The lowest band of a two-dimensional electron in a reversing magnetic field

H = −∂²/∂x² + (−i∂/∂y − A(x))² acts in the continuum plane. The field B = A′ is 2 for x < 0, 0.5 for 0 < x < 1.5, −2 for 1.5 < x < 2 and 1 for x > 2, and A(0) = 0. Enclose E, the bottom of the spectrum.

Bounds are rounded outwards (lower ones down, upper ones up), and the least values of G and the parabolas' minima are rounded down. Gaps come from the printed numbers.

Here A = 2x, ½x, −2x + 3.75 and x − 2.25 in turn. For ψ = e^(iky)f(x), the potential for f is (A − k)², with lowest level E(k). The commutator of the two velocities gives H ≥ B ≥ −2. Keeping some kinetic energy, H ≥ −0.7975∂²/∂x² + 0.45B, a potential with steps 0.9, 0.225, −0.9 and 0.45 whose spectrum starts above 0.285.

From above, take f = 4 + 3x − x² on −1 < x < 4, and 0 elsewhere.
x | ∫f² | ∫f′² | ∫Af² | ∫A²f²
−1 to 0 | 181/30 | 49/3 | −97/30 | 284/105
0 to 1.5 | 921/20 | 9/2 | 24993/1280 | 183429/17920
1.5 to 2 | 1141/60 | 1/6 | 4687/960 | 38021/13440
2 to 4 | 496/15 | 62/3 | 56/5 | 1003/105
The best k is ⟨A⟩ ≈ 0.3108, with energy 0.4000 + 0.2431 − 0.0966, so E ≤ 0.547.

At k = 0.4, for any continuous F, expanding ∫(f′ + Ff)² ≥ 0 bounds E(k) by the least of G = F′ − F² + (A − 0.4)².
x | F | G | least
below 0 | −1 + 1.4x | 0.56 + 1.2x + 2.04x² | 0.383
0 to 0.25 | −1 + 1.2x | 0.36 + 2x − 1.19x² | 0.360
0.25 to 0.5 | −0.9 + 0.8x | 0.15 + 1.04x − 0.39x² | 0.385
0.5 to 0.75 | −0.8 + 0.6x | 0.12 + 0.56x − 0.11x² | 0.372
0.75 to 1 | −0.71 + 0.48x | 0.1359 + 0.2816x + 0.0196x² | 0.358
1 to 1.25 | −0.63 + 0.4x | 0.1631 + 0.104x + 0.09x² | 0.357
1.25 to 1.5 | −0.53 + 0.32x | 0.1991 − 0.0608x + 0.1476x² | 0.353
1.5 to 1.75 | −0.59 + 0.36x | 11.2344 − 12.9752x + 3.8704x² | 0.359
1.75 to 2 | −0.59 + 0.36x | 11.2344 − 12.9752x + 3.8704x² | 0.380
2 to 2.25 | −0.35 + 0.24x | 7.14 − 5.132x + 0.9424x² | 0.363
2.25 to 2.5 | −0.8 + 0.44x | 6.8225 − 4.596x + 0.8064x² | 0.372
2.5 to 2.75 | −1.1 + 0.56x | 6.3725 − 4.068x + 0.6864x² | 0.376
2.75 to 3 | −1.21 + 0.6x | 6.1584 − 3.848x + 0.64x² | 0.374
3 to 3.25 | −1.21 + 0.6x | 6.1584 − 3.848x + 0.64x² | 0.374
3.25 to 3.5 | −1.08 + 0.56x | 6.4161 − 4.0904x + 0.6864x² | 0.372
above 3.5 | −2.27 + 0.9x | 2.7696 − 1.214x + 0.19x² | 0.848
So E(0.4) ≥ 0.353, against an uncertified estimate of 0.458.

Outside −4.25 ≤ k ≤ 4.75, |A − k| ≥ 4 for 0 ≤ x ≤ 2. Any zero of A − k then has 2.5 magnetic lengths of uniform field on each side. Cut out with Neumann ends, that oscillator starts above 0.98|B|, and the potential is higher everywhere else, so E(k) ≥ 0.98. In between, E(k) − k² is a minimum of functions linear in k, so it's concave and lies above its chords. Fine step potentials bound E(k) at each node:
k | E(k) ≥ | parabola below E back to the last node (rounded) | its minimum
−4.25 | 1.999 | – | –
−2 | 1.953 | k² + 6.2296k + 10.4121 | 0.710 at −3.11
−0.7 | 1.245 | k² + 2.1554k + 2.2638 | 1.102 at −1.08
0 | 0.556 | k² − 0.2843k + 0.5560 | 0.556 at 0
0.3 | 0.459 | k² − 0.6233k + 0.5560 | 0.459 at 0.3
0.4 | 0.458 | k² − 0.7100k + 0.5820 | 0.455 at 0.36
0.9 | 0.662 | k² − 0.8920k + 0.6548 | 0.455 at 0.45
2 | 0.996 | k² − 2.5964k + 2.1887 | 0.503 at 1.30
3.4 | 0.999 | k² − 5.3979k + 7.7917 | 0.507 at 2.70
4.75 | 0.999 | k² − 8.1500k + 17.1490 | 0.543 at 4.08
The weakest stretch, 0.4 to 0.9, gives E ≥ 0.455.

Finite elements at k = 0.355 give E ≤ 0.456820. Adding nodes where the bound is weakest, with each E(k) bounded to five places:
nodes | weakest k | lower | gap/max abs(B) | seconds
2 | 0.31 | −19 | 9.7 | 1
4 | −1.96 | −3.3 | 1.9 | 2
7 | −0.65 | 0.13 | 0.16 | 3
11 | 0.45 | 0.45627 | 2.8e-4 | 4
13 | 0.35 | 0.456765 | 2.8e-5 | 5
With 13 nodes, the parabolas stay above the unrounded upper bound outside [0.3, 0.4], so any minimizing k lies there.

At k = 0.355, ⟨x⟩ ≈ 1.63, ⟨(A − k)²⟩ ≈ 0.171 and E″ ≈ 1.6, and the regions hold 0.0405, 0.4176, 0.1869 and 0.3550 of the state (uncertified). The band dips at least 0.543 below the bulk Landau level 1.